The vorticity at which a superconducting ring nucleates in a non-uniform field

The linearized Ginzburg–Landau operator H = (−i∇ − A)² acts on the continuum ring 1/2 < r < 1, with ψ = 0 at r = 1/2 and ∂ψ/∂r = 0 at r = 1. The field is B = 4 − 8r², in the hole too, so A_φ = 2r − 2r³. Which angular factor e^(imφ) has the lowest level E, and what is E?

Bounds are rounded outwards (lower ones down, upper ones up). Gaps come from the printed numbers.

The enclosed flux is Φ = 2r² − 2r⁴ quanta, and sector m has the potential (m − Φ)²/r². Since 0 ≤ Φ ≤ 0.5, any m < 0 or m > 1 has a higher potential everywhere than the nearer of those two, and can't be lowest. Put r = 1/2 + ½x and call the radial function f(x). For f > 0 obeying the boundary conditions, a sector's lowest level lies within the range of Hf/f (Barta). When its numerator and denominator are expanded in x^j(1 − x)^(n − j), with n the larger degree, Hf/f is a weighted mean of the ratios of their coefficients. Numerical solutions suggest separating the sectors at 7.9.

m = 0: Hf = [−(64 + 64x)f″ − 64f′ + (9 + 15x − 11x² − 29x³ − 5x⁴ + 13x⁵ + 7x⁶ + x⁷)f]/(16 + 16x), with f′(1) = 0.
  f = x(20 − 10x + x² − 2x³ + x⁴), f′ = 20 − 20x + 3x² − 8x³ + 5x⁴,
  Hf/f = (2356 + 1170x + 407x² − 2073x³ + 158x⁴ + 318x⁵ + 52x⁶ − 56x⁷ − 34x⁸ + 5x¹⁰ + x¹¹)/(320 + 160x − 144x² − 16x³ − 16x⁴ + 16x⁵).
The ratios are 2356/320 ≈ 7.36, 27086/3680 ≈ 7.36, 141687/19056 ≈ 7.44, 442980/58688 ≈ 7.55, 916106/119472 ≈ 7.67, 1311740/168800 ≈ 7.77, 1323784/168880 ≈ 7.84, 939856/119616 ≈ 7.86, 459392/58768 ≈ 7.82, 147008/19072 ≈ 7.71, 27648/3680 ≈ 7.51, 2304/320 ≈ 7.20, all below 7.9.

m = 1: Hf = [−(64 + 128x + 64x²)f″ − (64 + 64x)f′ + (25 − 40x + 36x² + 24x³ − 18x⁴ + 8x⁵ + 20x⁶ + 8x⁷ + x⁸)f]/(16 + 32x + 16x²).
  f = x(194 − 97x + 11x² − 35x³ + 31x⁴ − 8x⁵), f′ = 194 − 194x + 33x² − 140x³ + 155x⁴ − 48x⁵,
  Hf/f = (25458 + 30967x + 27843x² − 38231x³ − 19057x⁴ + 19294x⁵ + 3502x⁶ + 786x⁷ − 1392x⁸ − 317x⁹ + 287x¹⁰ + 53x¹¹ − 33x¹² − 8x¹³)/(3104 + 4656x + 176x² − 1760x³ − 448x⁴ + 304x⁵ + 240x⁶ − 128x⁷).
The ratios are 25458/3104 ≈ 8.202, 361921/45008 ≈ 8.041, 2385171/298160 ≈ 8.000, 9592852/1195216 ≈ 8.026, 26145208/3235312 ≈ 8.081, 50814592/6245680 ≈ 8.136, 72284064/8847440 ≈ 8.170, 76099136/9312752 ≈ 8.171, 59275712/7285040 ≈ 8.137, 33767296/4183872 ≈ 8.071, 13703168/1715136 ≈ 7.990, 3765120/475392 ≈ 7.920, 631296/79872 ≈ 7.904, 49152/6144 ≈ 8.000, all above 7.9.

So the ground state has m = 0. Polynomials fitted to flatten Hf/f about the numerical energies, checked exactly, for it and for m = 1, which lies about 0.409 higher:
degree | E ≥ | E ≤ | m = 1 level ≥ | ≤ | E's gap/splitting | seconds
3 | 7.4 | 8.6 | 7.5 | 9.6 | 2.9 | 0.01
4 | 7.34 | 8.31 | 7.4 | 9.4 | 2.4 | 0.01
6 | 7.596 | 7.645 | 7.96 | 8.10 | 0.12 | 0.01
8 | 7.6186 | 7.6199 | 8.0249 | 8.0309 | 0.0032 | 0.02
11 | 7.619234 | 7.619245 | 8.027815 | 8.027873 | 2.7e-5 | 0.04
15 | 7.619239135 | 7.619239148 | 8.027843580 | 8.027843668 | 3.2e-8 | 0.06

The candidate sectors' lowest levels are about 7.619 (m = 0) and 8.028 (m = 1).

The lowest sector as B is scaled:
factor | m | lower | upper
0.3 | 0 | 7.4260 | 7.4261
0.55 | 0 | 7.4711 | 7.4712
0.85 | 0 | 7.5603 | 7.5604
1 | 0 | 7.6192 | 7.6193
1.1 | 0 | 7.6637 | 7.6638